Weighted clusters for the spin-1/2 XXZ model in a field on the frustrated bilayer triangular lattice, J = (1, 0.5, 0.5), Δ = 0.5, h = 2.5

Spins 1/2 sit on the infinite frustrated bilayer triangular lattice. Its 2D cell has two sites (A1, A2), and A1(1,0) is A1 shifted by (1,0) cells. Each cell's 13 bonds form three symmetry classes:
class 1, J₁ = 1: A1–A1(1,0), A1–A1(0,1), A1–A1(1,−1), A2–A2(1,0), A2–A2(0,1), A2–A2(1,−1) (in a layer, making separate nets)
class 2, J₂ = 0.5: A1–A2 (rungs, making dimers)
class 3, J₃ = 0.5: A1–A2(1,0), A1–A2(−1,0), A1–A2(0,1), A1–A2(0,−1), A1–A2(1,−1), A1–A2(−1,1) (diagonals between the layers, making a connected net)
H = Σ J (SˣᵢSˣⱼ + SʸᵢSʸⱼ + Δ SᶻᵢSᶻⱼ) − h Σ Sᶻᵢ counts each bond once, with Δ = 0.5, h = 2.5 and ħ = 1. Bound the ground-state energy per site, e.

Bounds are rounded outwards (lower ones down, upper ones up). Gaps and percentages come from the printed numbers.

Let t₁, t₂, t₃ be the means of ⟨SˣSˣ + SʸSʸ⟩ over each class, z₁, z₂, z₃ those of ⟨SᶻSᶻ⟩ over each class and m that of ⟨Sᶻ⟩ over the sites. Then e = 3t₁ + 0.25 t₂ + 1.5 t₃ + 1.5 z₁ + 0.125 z₂ + 0.75 z₃ − 2.5 m. Let each bond take the field (5/19)|J| from each end. One bond splits by its total Sᶻ, with levels −0.625, 0.375, −21/152, 59/152 in class 1; −0.3125, 0.1875, −21/304, 59/304 in classes 2 and 3. Term by term, e ≥ −3 × 0.625 − (7/2) × 0.3125 > −2.9688.

Any state bounds e from above. These repeat a unit along the given cell vectors, perhaps with commuting or disjoint gates on top, so that interval arithmetic can evaluate them on the infinite lattice.
optimized unit | repeated by | e ≤
six unentangled spins | (1,1) (1,−2) | −0.8571
six spins with 39 commuting gates exp(−iθSᶻSᶻ), one a bond, in local axes | (1,1) (1,−2) | −0.8856
one 16-site and one 8-site cluster | (3,0) (2,−4) | −0.8743
one 16-site and one 2-site cluster joined by four 4-site gates | (3,0) (0,3) | −0.8841

For Anderson's cluster bound, spread one cell's total couplings, 6 for t₁, 0.5 for t₂, 3 for t₃, 3 for z₁, 0.25 for z₂, 1.5 for z₃ and −5 for m, over the matching terms in a cluster, to make an operator W. Averaged over its symmetry copies, ⟨W⟩ = 2e in the ground state, so e ≥ λ/2 for its lowest eigenvalue λ. The weights can be tuned, and other terms added with weights that cancel over equivalent places, since neither changes that average. These are six of 50 clusters tried with tuned weights, each the best trade-off of bound and simplicity in its size range, except V, picked as a weaker contrast:
I, A1 with four of its 13 neighbours: A1, A1(−1,0), A2, A1(0,−1), A1(−1,1)
II, a tetrahedron with three of its 20 neighbours: A1, A2, A2(1,0), A2(0,1), A2(1,1), A2(1,−1), A2(−1,1)
III, a class-1 triangle with six of its 21 neighbours: A1, A1(1,0), A1(0,1), A2, A2(1,0), A2(0,1), A1(1,1), A1(1,−1), A1(−1,1)
IV, a 6-site simplex with six of its 18 neighbours: A1, A2, A1(1,0), A1(0,1), A2(1,0), A2(0,1), A1(1,1), A1(1,−1), A1(−1,1), A2(1,1), A2(1,−1), A2(−1,1)
V, a tetrahedron with eight of its 16 neighbours: A1, A2, A1(1,0), A2(1,0), A1(0,1), A2(0,1), A1(1,−1), A2(1,−1), A1(−1,0), A2(−1,0), A1(2,0), A2(2,0)
VI, a class-2 bond with its twelve neighbours: A1, A2, A1(1,0), A1(−1,0), A1(0,1), A1(0,−1), A2(1,0), A2(−1,0), A2(0,1), A2(0,−1), A1(1,−1), A1(−1,1), A2(1,−1), A2(−1,1)

The table has certified lower bounds on e, with the number of free weights in brackets. The gap is from a row's best bound to the best trial state's energy, relative to that energy's magnitude, 0.8856.
cluster | sites | bonds by class | equal weights | tuned weights | added pair terms | added three-site terms | gap | seconds
I | 5 | 5+1+3 | −1.1657 | −1.0724 (9) | none free | −1.0428 (19) | 18% | 0.2
II | 7 | 9+1+4 | −1.1822 | −1.0136 (14) | −1.0126 (18) | −0.9983 (57) | 13% | 0.7
III | 9 | 12+3+12 | −1.0125 | −0.9727 (8) | none free | −0.9666 (37) | 9.1% | 1
IV | 12 | 18+6+18 | −1.0469 | −0.9519 (7) | none free | −0.9505 (35) | 7.3% | 6
V | 12 | 14+6+14 | −1.3376 | −0.9914 (14) | −0.9779 (18) | −0.9555 (78) | 7.9% | 28
VI | 14 | 24+7+24 | −1.0498 | −0.9374 (7) | none free | not run | 5.8% | 6
On VI, tuned weights close 68% of the gap from −1.0498 and added pair terms none.

Number the sites of I from 1 to 5. Each row's terms share its weight evenly.
for | terms | equal weight | mean in a ground state of that W | tuned weight
t₁ | 1–2 | 1.2 | 0.162 | 1.522
t₁ | 1–4, 1–5 | 2.4 | −0.286 | 1.72
t₁ | 2–4, 2–5 | 2.4 | −0.341 | 2.758
t₂ | 1–3 | 0.5 | 0.174 | 0.5
t₃ | 2–3 | 1 | 0.111 | 1.406
t₃ | 3–4, 3–5 | 2 | −0.185 | 1.594
z₁ | 1–2 | 0.6 | 0.051 | 0.524
z₁ | 1–4, 1–5 | 1.2 | −0.123 | 0.901
z₁ | 2–4, 2–5 | 1.2 | −0.157 | 1.575
z₂ | 1–3 | 0.25 | 0.057 | 0.25
z₃ | 2–3 | 0.5 | 0.031 | 0.566
z₃ | 3–4, 3–5 | 1 | −0.072 | 0.934
m | 1 | −1 | 0.223 | −0.82
m | 2 | −1 | 0.039 | −1.652
m | 3 | −1 | 0.389 | −0.789
m | 4, 5 | −2 | −0.075 | −1.739
Equal weights let t₁ be −0.341 on 2–4 but 0.162 on the equivalent 1–2. Tuning gives these two terms the weights 1.4 and 1.5, and both means become −0.134 in a mixture of the tuned W's lowest states. For total Sᶻ = −3/2, −1/2, 1/2, 3/2, 5/2, W's lowest levels are 0.0135, −1.5430, −2.1451, −2.1445, −1.3125, and no other sector goes below the least of them. With these rounded weights, interval Cholesky factorization proves W ≥ −2.1451, so e ≥ −1.0726. The table's −1.0724 comes from a separate certificate, with the weights tuned to seven decimals.

The best lower bound is the table's entry for VI with tuned weights, whose certificate isn't printed. So −0.9374 ≤ e ≤ −0.8856, which is 0.0285 to 0.0803 below the unentangled state's −0.8571. Diagonalizing 16 sites with periods (3,−2) (1,2) gives an uncertified −0.7932, which the upper bound rules out for the infinite lattice.
uncertified mean | optimum of cluster VI | best trial state | difference × coefficient in e
t₁ | −0.1042 | −0.0926 | 0.0348
t₂ | 0.1562 | 0.1727 | 0.0041
t₃ | −0.0843 | −0.0873 | −0.0045
z₁ | 0.0290 | 0.0571 | 0.0422
z₂ | 0.0786 | 0.0734 | −0.0007
z₃ | 0.0446 | 0.0650 | 0.0153
m | 0.2497 | 0.2655 | −0.0395
The last column adds up to 0.0517, which differs from cluster VI's gap of 0.0518 owing to rounding.

Retuning cluster IV, without added terms, at other values of h gives these bounds, beside some of its uncertified means:
h | e ≥ | m
1 | −0.7104 | 0.08
1.5 | −0.7623 | 0.14
2 | −0.8430 | 0.18
3 | −1.0808 | 0.30
3.5 | −1.2449 | 0.33
4.5 | −1.6563 | 0.50
Used as a trial state at another h, the original ground state has energy e + (−m)(h − 2.5), which can't be below that row's bound. Since e ≤ −0.8856, h = 3.5 gives m ≤ (−1.2449 + 0.8856)/(−1) ≤ 0.360 and h = 1.5 gives m ≥ (−0.7623 + 0.8856)/1 ≥ 0.123.